Exactly solvable pieces for the spin-1/2 Heisenberg model on the frustrated bilayer breathing kagome lattice, J = (1/2, 1/4, 3/4, 1, 1)

Spins 1/2 sit on the infinite frustrated bilayer breathing kagome lattice. Its 2D cell has six sites (A1 to A6), and A4(0,−1) is A4 shifted by (0,−1) cells. Each cell's 27 bonds form five symmetry classes:
class 1, J₁ = 1/2: A1–A4, A1–A5, A2–A3, A2–A6, A3–A6, A4–A5 (in a layer, making triangles)
class 2, J₂ = 1/4: A1–A4(0,−1), A1–A5(1,−1), A2–A3(0,−1), A2–A6(1,−1), A3–A6(1,0), A4–A5(1,0) (in a layer, making triangles)
class 3, J₃ = 3/4: A1–A2, A3–A4, A5–A6 (rungs, making dimers)
class 4, J₄ = 1: A1–A3, A1–A6, A2–A4, A2–A5, A3–A5, A4–A6 (diagonals between the layers, making hexagons)
class 5, J₅ = 1: A1–A3(0,−1), A1–A6(1,−1), A2–A4(0,−1), A2–A5(1,−1), A3–A5(1,0), A4–A6(1,0) (diagonals between the layers, making hexagons)
H = Σ J Sᵢ·Sⱼ counts each bond once, with ħ = 1. Bound the ground-state energy per site, e.

Decimal bounds are rounded outwards (lower ones down, upper ones up). Gaps and percentages come from the printed numbers.

Let cₖ be the mean of ⟨S·S⟩ over class k. The classes have 1, 1, 1/2, 1 and 1 bonds per site, so e = (1/2)c₁ + (1/4)c₂ + (3/8)c₃ + c₄ + c₅. An operator inequality on a small piece, averaged over its symmetry copies, constrains c₁, c₂, c₃, c₄ and c₅ in any state. Minimizing e under such constraints gives a lower bound. A piece's sites are numbered as listed, and a sum of spins shares its letter with its quantum number.

Single bonds allow −3/4 ≤ c₁, c₂, c₃, c₄, c₅ ≤ 1/4, so e ≥ −75/32, with the optimum c = (−3/4, −3/4, −3/4, −3/4, −3/4).

Stars.
(a) On the five-arm star {A1, A2, A3, A6, A3(0,−1), A6(1,−1)}, K = S₂+…+S₆ and T = S₁+K give S₁·K = (1/2)T(T+1) − (1/2)K(K+1) − 3/8, with minimum −7/4 at (K, T) = (5/2, 2) (next −5/4 at (3/2, 1), then −3/4 at (1/2, 0)). Its bonds 1–2 (class 3), 1–3, 1–4 (class 4) and 1–5, 1–6 (class 5) give c₃ + 2c₄ + 2c₅ ≥ −7/4, which the last optimum's −15/4 violates.
(b) On the six-arm star {A1, A3, A6, A3(0,−1), A4(0,−1), A5(1,−1), A6(1,−1)}, K = S₂+…+S₇ and T = S₁+K give S₁·K = (1/2)T(T+1) − (1/2)K(K+1) − 3/8, with minimum −2 at (K, T) = (3, 5/2) (next −3/2 at (2, 3/2), then −1 at (1, 1/2)). Its bonds 1–5, 1–6 (class 2), 1–2, 1–3 (class 4) and 1–4, 1–7 (class 5) give 2c₂ + 2c₄ + 2c₅ ≥ −2, which the last optimum's −9/2 violates.
(c) On the seven-arm star {A1, A2, A3, A4, A5, A6, A3(0,−1), A6(1,−1)}, K = S₂+…+S₈ and T = S₁+K give S₁·K = (1/2)T(T+1) − (1/2)K(K+1) − 3/8, with minimum −9/4 at (K, T) = (7/2, 3) (next −7/4 at (5/2, 2), then −5/4 at (3/2, 1)). Its bonds 1–4, 1–5 (class 1), 1–2 (class 3), 1–3, 1–6 (class 4) and 1–7, 1–8 (class 5) give 2c₁ + c₃ + 2c₄ + 2c₅ ≥ −9/4, which the last optimum's −21/4 violates.
By (a), (b) and (c), e = (1/8)(c₃ + 2c₄ + 2c₅) + (1/8)(2c₂ + 2c₄ + 2c₅) + (1/4)(2c₁ + c₃ + 2c₄ + 2c₅) ≥ −7/32 − 1/4 − 9/16 = −33/32, now at c = (−1/4, −1/4, −1/4, −1/4, −1/2).

Simplices.
(d) On the triangle {A1, A3(0,−1), A6(1,−1)}, T = S₁+S₂+S₃ gives S₁·S₂ + S₁·S₃ + S₂·S₃ = (1/2)T(T+1) − 9/8, with minimum −3/4 at T = 1/2 (next 3/4 at 3/2). Its bonds 2–3 (class 2) and 1–2, 1–3 (class 5) give c₂ + 2c₅ ≥ −3/4, which the last optimum's −5/4 violates.
(e) On the 5-site simplex {A1, A2, A3, A5, A6}, T = S₁+…+S₅ gives (the sum of all pairs' products among S₁, S₂, S₃, S₄, S₅) = (1/2)T(T+1) − 15/8, with minimum −3/2 at T = 1/2 (next 0 at 3/2, then 5/2 at 5/2). Its bonds 1–4, 2–3, 2–5, 3–5 (class 1), 1–2, 4–5 (class 3) and 1–3, 1–5, 2–4, 3–4 (class 4) give 4c₁ + 2c₃ + 4c₄ ≥ −3/2, which the last optimum's −5/2 violates.
The new optimum also rests on a piece of an earlier kind.
(f) On the four-arm star {A1, A3, A6, A3(0,−1), A6(1,−1)}, K = S₂+S₃+S₄+S₅ and T = S₁+K give S₁·K = (1/2)T(T+1) − (1/2)K(K+1) − 3/8, with minimum −3/2 at (K, T) = (2, 3/2) (next −1 at (1, 1/2), then 0 at (0, 1/2)). Its bonds 1–2, 1–3 (class 4) and 1–4, 1–5 (class 5) give 2c₄ + 2c₅ ≥ −3/2, which the last optimum's −3/2 just meets.
By (f), (a), (d) and (e), e = (1/8)(2c₄ + 2c₅) + (1/8)(c₃ + 2c₄ + 2c₅) + (1/4)(c₂ + 2c₅) + (1/8)(4c₁ + 2c₃ + 4c₄) ≥ −3/16 − 7/32 − 3/16 − 3/16 = −25/32, now at c = (0, 1/4, −1/4, −1/4, −1/2).

Complete multipartite pieces gain nothing, as c = (0, 1/4, −1/4, −1/4, −1/2) still satisfies all 39 inequalities kept for these pieces, which aren't listed here.

Pieces with weighted inner bonds.
(g) On the bow tie {A1, A3, A6, A3(0,−1), A6(1,−1)}, K = S₂+S₃, L = S₄+S₅, M = K+L and T = S₁+M give 2S₁·M + S₄·S₅ + S₂·S₃ = T(T+1) − M(M+1) + (1/2)L(L+1) + (1/2)K(K+1) − 9/4, with minimum −5/2 at (K, L, M, T) = (0, 1, 1, 1/2) and (1, 1, 2, 3/2) (next −3/2 at (0, 0, 0, 1/2) and (1, 1, 1, 1/2)), up to swapping like groups of sites. Its bonds 2–3 (class 1), 4–5 (class 2), 1–2, 1–3 (class 4) and 1–4, 1–5 (class 5), counted with their weights, give c₁ + c₂ + 4c₄ + 4c₅ ≥ −5/2, which the last optimum's −11/4 violates.
(h) On the 6-site piece {A1, A3(0,−1), A6(1,−1), A2, A3, A6}, K = S₄+S₅+S₆, L = S₂+S₃+K and T = S₁+L give 3S₁·L + S₄·S₅ + S₄·S₆ + S₅·S₆ = (3/2)T(T+1) − (3/2)L(L+1) + (1/2)K(K+1) − 9/4, with minimum −9/2 at (K, L, T) = (1/2, 3/2, 1) and (3/2, 5/2, 2) (next −3 at (1/2, 1/2, 0) and (3/2, 3/2, 1)). Its bonds 4–5, 4–6, 5–6 (class 1), 1–4 (class 3), 1–5, 1–6 (class 4) and 1–2, 1–3 (class 5), counted with their weights, give 3c₁ + 3c₃ + 6c₄ + 6c₅ ≥ −9/2, which the last optimum's −21/4 violates.
(i) On the 6-site piece {A1, A2, A3, A6, A3(0,−1), A6(1,−1)}, K = S₃+S₄, L = S₅+S₆, M = K+L, N = S₂+M and T = S₁+N give 5S₁·N + S₂·M + S₅·S₆ + S₃·S₄ = (5/2)T(T+1) − 2N(N+1) − (1/2)M(M+1) + (1/2)L(L+1) + (1/2)K(K+1) − 15/4, with minimum −29/4 at (K, L, M, N, T) = (1, 1, 2, 3/2, 1) and (1, 1, 2, 5/2, 2) (next −25/4 at (0, 1, 1, 3/2, 1)), up to swapping like groups of sites. Its three class-1, three class-2, one class-3, two class-4 and two class-5 bonds, counted with their weights, give 3c₁ + 3c₂ + 5c₃ + 10c₄ + 10c₅ ≥ −29/4, which the last optimum's −8 violates.
(j) On the 7-site piece {A1, A3(0,−1), A6(1,−1), A3, A4, A5, A6}, K = S₂+S₃, L = S₄+S₅+S₆+S₇, M = K+L and T = S₁+M give 2S₁·M + S₄·S₅ + S₄·S₆ + S₄·S₇ + S₅·S₆ + S₅·S₇ + S₆·S₇ + S₂·S₃ = T(T+1) − M(M+1) + (1/2)L(L+1) + (1/2)K(K+1) − 3, with minimum −13/4 at (K, L, M, T) = (0, 1, 1, 1/2), (1, 0, 1, 1/2) and (1, 1, 2, 3/2) (next −9/4). Its four class-1, one class-2, two class-3, four class-4 and two class-5 bonds, counted with their weights, give 6c₁ + c₂ + 2c₃ + 6c₄ + 4c₅ ≥ −13/4, which the last optimum's −15/4 violates.
The new optimum also rests on a piece of an earlier kind.
(k) The 5-site simplex {A1, A2, A3(0,−1), A4(0,−1), A6(1,−1)} has the levels of (e). Its bonds 1–4, 2–3, 2–5, 3–5 (class 2), 1–2, 3–4 (class 3) and 1–3, 1–5, 2–4, 4–5 (class 5) give 4c₂ + 2c₃ + 4c₅ ≥ −3/2, which the last optimum's −3/2 just meets.
By (k), (g), (h), (i) and (j), e = (3/160)(4c₂ + 2c₃ + 4c₅) + (1/16)(c₁ + c₂ + 4c₄ + 4c₅) + (11/240)(3c₁ + 3c₃ + 6c₄ + 6c₅) + (1/40)(3c₁ + 3c₂ + 5c₃ + 10c₄ + 10c₅) + (3/80)(6c₁ + c₂ + 2c₃ + 6c₄ + 4c₅) ≥ −9/320 − 5/32 − 33/160 − 29/160 − 39/320 = −111/160, now at c = (1/20, 7/60, −13/60, −17/60, −23/60).

Trial states give upper bounds.
Put A2, A3 and A6 down and A1, A4 and A5 up in every cell. Then 0 of 6, 0 of 6, 3 of 3, 6 of 6 and 6 of 6 bonds are antiparallel, so c = (1/4, 1/4, −1/4, −1/4, −1/4) and e ≤ −13/32 = −0.40625.
On each antiparallel bond of class 4 or 5, with i up and j down, now apply exp(−2iθ SˣᵢSʸⱼ), and write s = sin θ, u = cos θ. These gates commute, and a partner of spin S shortens a site's mean spin by u^(2S). Summing 2S over a site's partners gives m = 4. With g = uᵐ⁻¹, a gated bond's ⟨S·S⟩ is multiplied by gᵢgⱼ + s(gᵢ + gⱼ), and any other's by u^(2S) for each partner that its ends don't share:
  c₁ = (1/4)u⁶
  c₂ = (1/4)u⁶
  c₃ = −(1/4)u⁸
  c₄ = −(1/4)u⁶ − (1/2)su³
  c₅ = −(1/4)u⁶ − (1/2)su³
At s = 0.29, c ≈ (0.1921, 0.1921, −0.1759, −0.3192, −0.3192) and e ≤ −0.5602.

Each row keeps the pieces above it, except in the last column. Gaps run from the exact fractions above to the −0.5602 of the gated state, relative to its magnitude.
pieces added | inequalities kept for these pieces (the strongest for each left side) | e ≥ | gap | e ≥ from these and single bonds
single bonds | 10 | −2.3438 | 318% | −2.3438
stars | 80 | −1.0313 | 84% | −1.0313
simplices | 12 | −0.7813 | 39% | −0.9063
complete multipartite pieces | 39 | −0.7813 | 39% | −1.2188
pieces with weighted inner bonds | 1100 | −0.6938 | 24% | −0.6938
The last column also rests on:
  c₁ + 2c₄ ≥ −3/4, from equal weights on the triangle {A1, A3, A6}
  2c₁ + 2c₃ + 4c₄ ≥ −2, from equal weights on the square pyramid {A5, A1, A4, A2, A3}
  2c₂ + 2c₃ + 4c₅ ≥ −2, from equal weights on the square pyramid {A5(1,−1), A1, A4(0,−1), A2, A3(0,−1)}
  8c₂ + 4c₃ + 8c₅ ≥ −3, from weights 2 (3–4, 3–5, 3–6, 4–5, 4–6, 5–6) and 1 (1–3, 1–4, 1–5, 1–6, 2–3, 2–4, 2–5, 2–6) on the 6-site piece {A1, A2, A3(0,−1), A4(0,−1), A5(1,−1), A6(1,−1)}
  for simplices, e = (5/8)(−c₂) + (1/8)(c₂ + 2c₅) + (1/2)(c₁ + 2c₄) + (3/16)(4c₂ + 2c₃ + 4c₅) ≥ −5/32 − 3/32 − 3/8 − 9/32 = −29/32
  for complete multipartite pieces, e = (3/8)(−c₃) + (1/2)c₅ + (1/4)(2c₁ + 2c₃ + 4c₄) + (1/8)(2c₂ + 2c₃ + 4c₅) ≥ −3/32 − 3/8 − 1/2 − 1/4 = −39/32
  for pieces with weighted inner bonds, e = (1/16)(c₁ + c₂ + 4c₄ + 4c₅) + (11/240)(3c₁ + 3c₃ + 6c₄ + 6c₅) + (3/320)(8c₂ + 4c₃ + 8c₅) + (1/40)(3c₁ + 3c₂ + 5c₃ + 10c₄ + 10c₅) + (3/80)(6c₁ + c₂ + 2c₃ + 6c₄ + 4c₅) ≥ −5/32 − 33/160 − 9/320 − 29/160 − 39/320 = −111/160
Of the inequalities kept in all rows together, 1216 aren't printed above, as no bound in the table needs them.

So −0.6938 ≤ e ≤ −0.5602. The gated state leaves slack 0.6398 in (k), 0.3306 in (g), 0.7182 in (h), 1.1391 in (i) and 1.0509 in (j). Multiplied by 3/160, 1/16, 11/240, 1/40 and 3/80, that is 9%, 15%, 25%, 21% and 29% of the gap of 0.1336 (99% in all, owing to rounding). With e ≤ −0.5602, single bonds and the lettered inequalities force c₁ ≥ −0.276; c₂ ≥ −0.423; −0.629 ≤ c₄ ≤ 0.109; −0.500 ≤ c₅ ≤ 0.045.

Varying J₃ alone also uses:
  −2c₂ − 2c₃ + c₅ ≥ −3/4, from weights 1 (2–3) and −2 (1–2, 1–3) on the triangle {A1, A2, A4(0,−1)}
  −5c₂ − 3c₃ + 2c₅ ≥ −3/2, from weights 1 (2–3, 2–4, 3–4) and −3 (1–2, 1–3, 1–4) on the tetrahedron {A1, A2, A4(0,−1), A5(1,−1)}
  4c₁ + c₂ + 6c₄ + 4c₅ ≥ −13/4, from weights 2 (1–2, 1–3, 1–4, 1–5, 1–6, 1–7) and 1 (2–3, 4–5, 6–7) on the three-triangle windmill {A1, A3, A5, A4, A6, A3(0,−1), A6(1,−1)}
  10c₁ + 2c₂ + 2c₃ + 10c₄ + 8c₅ ≥ −6, from weights 4 (1–2, 1–3, 1–4, 1–5, 1–6, 1–7), 2 (2–3) and 1 (4–5, 4–6, 4–7, 5–6, 5–7, 6–7) on the 7-site piece {A1, A3(0,−1), A6(1,−1), A3, A4, A5, A6}
The bound is then a broken line:
J₃ | optimal c | e ≥
0 to 8/75 | (−3/28, 1/28, 1/7, −3/14, −11/28) | −73/112 + (1/14)J₃
8/75 to 7/60 | (−17/180, 1/12, 1/12, −37/180, −5/12) | −467/720 + (1/24)J₃
7/60 to 7/36 | (−1/12, 3/28, 1/28, −17/84, −3/7) | −31/48 + (1/56)J₃
7/36 to 3/10 | (−1/76, 15/76, −11/76, −15/76, −9/19) | −191/304 − (11/152)J₃
3/10 to 1/2 | (0, 1/6, −1/6, −5/24, −11/24) | −5/8 − (1/12)J₃
1/2 to 1 | (1/20, 7/60, −13/60, −17/60, −23/60) | −49/80 − (13/120)J₃
1 to 8/7 | (1/20, 7/60, −17/60, −17/60, −7/20) | −139/240 − (17/120)J₃
8/7 to 2 | (1/4, 1/4, −3/4, −1/4, −1/4) | −5/16 − (3/8)J₃